Density-matrix conditions for a nine-site piece of the triangular lattice in the attractive Hubbard model

The sites, with one orbital each, lie on a triangular grid:

 1   2   3   4
   5   6   7
     8   9

The 16 nearest-neighbour bonds are 1–2–3–4, 5–6–7, 8–9, 1–5, 2–5, 2–6, 3–6, 3–7, 4–7, 5–8, 6–8, 6–9 and 7–9. The Hamiltonian is H = −t Σ hᵢⱼ + U Σ nᵢ↑nᵢ↓, where hᵢⱼ = Σσ (c†ᵢσ cⱼσ + h.c.) hops along a bond. Here t = −1 and U = −2, so energies are in units of |t|.

We bound E₀, the lowest energy of this finite lattice model with five electrons and any spin, by minimizing ⟨H⟩ under conditions that every two-electron density matrix obeys. The dual solutions are verified in interval arithmetic.

Bounds are rounded outwards (lower ones down, upper ones up). Gaps, gains and their percentages come from the printed numbers, and those marked ≤ are rounded up.

The one-electron levels are −2, −1.937, −1.532, −1.114, −0.347, −0.179, 1.330, 1.879 and 3.900, so five free electrons leave an open shell, with one in the orbital at −1.532. The best determinant found gives E₀ ≤ −11.0422 and a Lanczos vector of spin 1/2 over 3024 determinants gives E₀ ≤ −11.3396, a correlation energy of 0.2974.

Averaged over spin rotations and the symmetry (1↔4, 2↔3, 5↔7, 8↔9), the one- and two-electron density matrices have 906 distinct entries, which fix ⟨H⟩ and are tied by ⟨Σnᵢ⟩ = 5 and ⟨c†c(Σnᵢ − 5)⟩ = 0. Condition D asks for ⟨A†A⟩ ≥ 0 for every combination A of products cc, which gives blocks of 45 singlet and 36 triplet pairs. Alone, it lets all 10 electron pairs take the ground state of two electrons with the one-body terms divided by 4. That energy is at least −2.3598 for a singlet and −0.9843 for a triplet, so E₀ ≥ 10×(−2.3598) = −23.5980. This puts 2.84 electrons in one orbital.

Q does the same for c†c†, and G for c†c less a constant, with 81 charge and 81 spin operators. T1 and T2 ask for ⟨A†A + AA†⟩ ≥ 0 with A made of ccc or of c†cc, in which three-electron terms cancel. Here their terms lie on at most two sites or on one of the 31 connected triples. Symmetry splits the blocks further.

conditions | largest block | seconds | E₀ ≥ | gap/correlation energy
DQ | 25 | 0.8 | −23.230 | 3998%
DG | 41 | 1.5 | −11.694 | 119%
DQG | 41 | 1.8 | −11.6630 | 109%
DQG + T1 | 67 | 2.6 | −11.6626 | 109%
DQG + T2 terms within a bond | 53 | 1.4 | −11.6630 | 109%
DQG + T2 terms on any two sites | 113 | 2.0 | −11.6553 | 106%
DQG + T1 + T2 | 206 | 11 | −11.6204 | 94%
DQG at Sᶻ = ½, without the spin average | 81 | 18 | −11.4142 | 25%

The optima found violate the missing conditions by these lowest eigenvalues, for A with a unit vector of coefficients over distinct products of spin orbitals.

optimum | Q (singlet, triplet) | G (charge, spin) | T1 (spin ½, 3/2) | T2 (spin ½, 3/2)
D | −0.82, −0.82 | −2.1, −4.3 | −1.0, −0.95 | −4.2, −4.2
DQ | imposed | −1.5, −1.5 | −0.38, −0.32 | −1.5, −1.5
DG | −0.12, −0.039 | imposed | −0.057, −0.0039 | −0.095, −0.059
DQG | imposed | imposed | −0.0046, ≥ 0 | −0.023, −0.011
DQG + T1 | imposed | imposed | imposed | −0.022, −0.011

A most violated T2 operator at the DQG optimum has 0.2%, 56.6% and 43.2% of its weight on one, two and three sites. Of the 0.0426 that T1 and T2 gain together, T1 alone brings 1% and T2 within bonds 0%. Taking one block out of DQG lowers its unrounded bound by 10.744 for G's spin block, 0.029 for D's singlets, 0.028 for D's triplets, 0.017 for Q's singlets, 0.010 for G's charge block and 0.002 for Q's triplets. Some of the uncertified optimal moments compare with the symmetry-averaged trial state's as follows.

moment | DQ | DQG | all five | trial state
⟨n₁⟩ | 0.314 | 0.221 | 0.230 | 0.222
⟨n₂⟩ | 0.653 | 0.686 | 0.688 | 0.766
⟨n₅⟩ | 0.641 | 0.589 | 0.577 | 0.499
⟨n₆⟩ | 0.704 | 1.111 | 1.108 | 1.202
⟨n₈⟩ | 0.541 | 0.450 | 0.450 | 0.412
⟨n₁↑n₁↓⟩ | 0.562 | 0.049 | 0.051 | 0.021
⟨n₂↑n₂↓⟩ | 1.185 | 0.217 | 0.214 | 0.191
⟨n₅↑n₅↓⟩ | 1.166 | 0.179 | 0.169 | 0.109
⟨n₆↑n₆↓⟩ | 1.259 | 0.391 | 0.385 | 0.402
⟨n₈↑n₈↓⟩ | 0.981 | 0.123 | 0.121 | 0.070
⟨h₁₂⟩ | −0.306 | −0.462 | −0.481 | −0.569
⟨h₁₅⟩ | −0.302 | −0.380 | −0.385 | −0.318
⟨h₂₃⟩ | −0.406 | −0.809 | −0.818 | −1.021
⟨h₂₅⟩ | −0.284 | −0.346 | −0.332 | −0.307
⟨h₂₆⟩ | −0.323 | −0.661 | −0.663 | −0.713
⟨S₁·S₂⟩ | −0.045 | −0.029 | −0.030 | −0.023
⟨S₁·S₅⟩ | −0.044 | −0.023 | −0.023 | −0.011
⟨S₂·S₃⟩ | −0.055 | −0.059 | −0.062 | −0.066
⟨S₂·S₅⟩ | −0.035 | −0.017 | −0.017 | −0.014
natural occupation 2 | 0.994 | 1.739 | 1.711 | 1.892
natural occupation 3 | 0.909 | 0.891 | 0.944 | 0.988
natural occupation 4 | 0.801 | 0.371 | 0.368 | 0.097

As the electron number N varies, the first three rungs give these lower bounds.

N | best determinant | trial spin | E₀ ≤ | DQ | DG | DQG | last gap/correlation energy
2 | −4.64473 | 0 | −4.80027 | −4.80028 | −4.80028 | −4.80028 | ≤0.01%
3 | −6.729 | 1/2 | −6.835 | −9.141 | −7.174 | −7.165 | 311%
4 | −9.164 | 0 | −9.514 | −15.237 | −9.542 | −9.542 | 8.0%
5 | −11.0422 | 1/2 | −11.3396 | −23.230 | −11.694 | −11.6630 | 109%
6 | −13.218 | 0 | −13.703 | −33.144 | −13.814 | −13.812 | 22%
7 | −14.933 | 1/2 | −15.320 | −44.897 | −15.782 | −15.720 | 103%